Rydberg blockade on a 14-site patch of the honeycomb lattice, at detuning Δ = 4

14 atoms sit on a triangular grid of spacing 1 (dots are empty):
   .   1   2   .
 3   4   .   5   6
   .   7   8   .
 9  10   .  11  12
   .  13  14   .
A radius of 1.3 blockades 15 pairs: 1–2, 1–4, 2–5, 3–4, 4–7, 5–6, 5–8, 7–8, 7–10, 8–11, 9–10, 10–13, 11–12, 11–14, 13–14. No such pair may be doubly excited. In units of half the Rabi frequency, H = −Σ σˣᵢ − Δk on the allowed configurations, where k counts excited atoms and Δ = 4. Bound the lowest energy E₀.

Bounds, including those on Hψ/ψ, ⟨k⟩ and the cliques' levels, are rounded outwards (lower ones down, upper ones up). Widths come from the printed bounds.

Keeping the blockade only inside the cliques {1,2}, {3,4}, {5,6}, {7,8}, {9,10}, {11,12}, {13,14} enlarges the space, which can only lower the energy. Each clique is then a superatom whose drive grows as √size, with lowest level −(4 + √(16 + 4×2))/2 > −4.45, so E₀ ≥ −7×4.45 = −31.15.

Off-diagonal elements are ≤ 0, so E₀ ≥ min Hψ/ψ for any ψ > 0 (Barta). The N(k) configurations with k excitations leave at most F(k) atoms free to be excited. Take ψ = 2.2ᵏ. Then Hψ/ψ (last column) is lowest for an excited set that leaves the most free:
k | N | such a set | its free atoms | F | −k/2.2 − 4k − 2.2F ≥
0 | 1 | {} | {1…14} | 14 | −30.8
1 | 14 | {3} | {1,2,5…14} | 12 | −30.86
2 | 76 | {1,3} | {5…14} | 10 | −30.91
3 | 206 | {1,3,6} | {7…14} | 8 | −30.97
4 | 300 | {1,3,6,9} | {7,8,11,12,13,14} | 6 | −31.02
5 | 238 | {1,3,5,7,9} | {11,12,13,14} | 4 | −31.08
6 | 100 | {1,3,5,7,9,12} | {13,14} | 2 | −31.13
7 | 18 | {1,3,5,7,9,11,13} | {} | 0 | −31.19
So this ψ gives E₀ ≥ −31.19. From above, ψ = 3.4ᵏ weights the rows by N×11.56ᵏ, mostly k = 5 (6.2%), k = 6 (30.2%) and k = 7 (62.9%). The unrounded weights give ⟨k⟩ ≥ 6.551, so E₀ ≤ −(4 + 2/3.4)⟨k⟩ ≤ −30.05.

Now let ψ be any function of k. Barta gives E₀ ≥ −31.15 if every ratio r(k) = ψ(k+1)/ψ(k) has F(k)r(k) ≤ 31.15 − 4k − k/r(k−1). Rounding each down:
  r(0) = 31.15/14 → 2.225
  r(1) = (31.15 − 4 − 1/2.225)/12 → 2.225
  r(2) = (31.15 − 8 − 2/2.225)/10 → 2.225
  r(3) = (31.15 − 12 − 3/2.225)/8 → 2.225
  r(4) = (31.15 − 16 − 4/2.225)/6 → 2.225
  r(5) = (31.15 − 20 − 5/2.225)/4 → 2.225
  r(6) = (31.15 − 24 − 6/2.225)/2 → 2.226
and finally 31.15 − 28 − 7/2.226 ≈ 0.0053 ≥ 0. This is a tridiagonal eigenproblem with squared off-diagonals (k+1)F(k) = 14, 24, 30, 32, 30, 24, 14. Rayleigh's upper bound replaces F(k) by its mean (k+1)N(k+1)/N(k), giving 14, 2²×76/14 ≈ 21.7, 3²×206/76 ≈ 24.4, 4²×300/206 ≈ 23.3, 5²×238/300 ≈ 19.8, 6²×100/238 ≈ 15.1, 7²×18/100 ≈ 8.82.

Barta's and Rayleigh's bounds, each optimized separately, with parameters counted after symmetry and widths relative to the 2.4124 that driving provably gains below −28:
  ψ(k), from the two tridiagonal eigenvalues (7 parameters): [−31.1465, −30.0605], 45%
  a factor per excited atom (4 parameters): [−31.1465, −30.3591], 33%
  × a function of k (10 parameters): [−31.1270, −30.3592], 32%
  × a factor per free atom (13 parameters, 0.3 s): [−30.5644, −30.4042], 6.6%
  × pair factors at distance 2 in the blockade graph (18 parameters, 0.2 s): [−30.4827, −30.4086], 3.1%
  eigenvector (all 953 configurations): [−30.4125, −30.4124]

Eigenvectors also give E₀ ≥ −28.7981 at Δ = 3.75 and −32.0398 at 4.25. By concavity in Δ, the ground state's ⟨k⟩ lies between 4(30.4124 − 28.7981) = 6.4572 and 4(32.0398 − 30.4124) = 6.5096. So a measurement finds one of the 18 maximum independent sets with probability ≥ ⟨k⟩ − 6 ≥ 0.4572 (numerically 0.59).